Rydberg blockade on an 8-site patch of the maple-leaf lattice, at detuning Δ = 2

8 atoms sit on a triangular grid of spacing 1 (dots are empty):
 .   .   1   .
   .   .   2
 3   4   5   6
   7   8   .
A radius of 1.3 blockades 11 pairs: 1–2, 2–5, 2–6, 3–4, 3–7, 4–5, 4–7, 4–8, 5–6, 5–8, 7–8. No such pair may be doubly excited. In units of half the Rabi frequency, H = −Σ σˣᵢ − Δk on the allowed configurations, where k counts excited atoms and Δ = 2. Bound the lowest energy E₀.

Bounds, including those on Hψ/ψ, ⟨k⟩ and the cliques' levels, are rounded outwards (lower ones down, upper ones up). Widths come from the printed bounds.

Keeping the blockade only inside the cliques {1}, {2,5,6}, {3}, {4,7,8} enlarges the space, which can only lower the energy. Each clique is then a superatom whose drive grows as √size, with lowest level −(2 + √(4 + 4×3))/2 = −3 and −(2 + √(4 + 4×1))/2 > −2.415, so E₀ ≥ −2×3 − 2×2.415 = −10.83.

Off-diagonal elements are ≤ 0, so E₀ ≥ min Hψ/ψ for any ψ > 0 (Barta). The N(k) configurations with k excitations leave at most F(k) atoms free to be excited. Take ψ = 1.36ᵏ. Then Hψ/ψ (last column) is lowest for an excited set that leaves the most free:
k | N | such a set | its free atoms | F | −k/1.36 − 2k − 1.36F ≥
0 | 1 | {} | {1…8} | 8 | −10.88
1 | 8 | {1} | {3…8} | 6 | −10.9
2 | 17 | {1,6} | {3,4,7,8} | 4 | −10.92
3 | 9 | {1,3,6} | {8} | 1 | −9.57
4 | 1 | {1,3,6,8} | {} | 0 | −10.95
So this ψ gives E₀ ≥ −10.95. From above, ψ = 3.5ᵏ weights the rows by N×12.25ᵏ ≈ 1, 98, 2551, 16,544, 22,519. The unrounded weights give ⟨k⟩ ≥ 3.473, so E₀ ≤ −(2 + 2/3.5)⟨k⟩ ≤ −8.93.

Now let ψ be any function of k. Barta gives E₀ ≥ −10.3 if every ratio r(k) = ψ(k+1)/ψ(k) has F(k)r(k) ≤ 10.3 − 2k − k/r(k−1). Rounding each down:
  r(0) = 10.3/8 → 1.287
  r(1) = (10.3 − 2 − 1/1.287)/6 → 1.253
  r(2) = (10.3 − 4 − 2/1.253)/4 → 1.175
  r(3) = (10.3 − 6 − 3/1.175)/1 → 1.746
and finally 10.3 − 8 − 4/1.746 ≈ 0.0090 ≥ 0. This is a tridiagonal eigenproblem with squared off-diagonals (k+1)F(k) = 8, 12, 12, 4. Rayleigh's upper bound replaces F(k) by its mean (k+1)N(k+1)/N(k), giving 8, 2²×17/8 ≈ 8.50, 3²×9/17 ≈ 4.76, 4²×1/9 ≈ 1.78.

Or each excited atom brings its own factor:
atoms | neighbours | factor | true occupation ≈
1 | 1: {2} | 2.13 | 0.85
3 | 3: {4,7} | 2.01 | 0.83
6 | 6: {2,5} | 2.01 | 0.84
2 | 2: {1,5,6} | 0.34 | 0.003
7 | 7: {3,4,8} | 0.57 | 0.004
8 | 8: {4,5,7} | 2.01 | 0.83
4 | 4: {3,5,7,8} | 0.33 | 0.004
5 | 5: {2,4,6,8} | 0.57 | 0.004
Of the 36 configurations, none is worse than the first of these three:
  {1,4,6} excited, none free: −6 − 1/2.13 − 1/0.33 − 1/2.01 ≥ −9.998
  {1,5,7} excited, none free: −6 − 1/2.13 − 2/0.57 ≥ −9.979
  {2,4} excited, none free: −4 − 1/0.34 − 1/0.33 ≥ −9.972
So E₀ ≥ −9.998, against −10.95 with one factor.

Barta's and Rayleigh's bounds, each optimized separately, with parameters counted after symmetry and widths relative to the 1.6925 that driving provably gains below −8:
  ψ(k), from the two tridiagonal eigenvalues (4 parameters): [−10.2958, −9.0308], 75%
  a factor per excited atom (8 parameters): [−9.9647, −9.6897], 16%
  × a function of k (11 parameters): [−9.7863, −9.6908], 5.6%
  × a factor per free atom (16 parameters): [−9.6960, −9.6925], 0.21%
  × pair factors at distance 2 in the blockade graph (20 parameters): [−9.6945, −9.6925], 0.12%
  eigenvector (all 36 configurations): [−9.6926, −9.6925]

Eigenvectors also give E₀ ≥ −8.8684 at Δ = 1.75 and −10.5452 at 2.25. By concavity in Δ, the ground state's ⟨k⟩ lies between 4(9.6925 − 8.8684) = 3.2964 and 4(10.5452 − 9.6925) = 3.4108. So a measurement finds the one maximum independent set with probability ≥ ⟨k⟩ − 3 ≥ 0.2964 (numerically 0.50).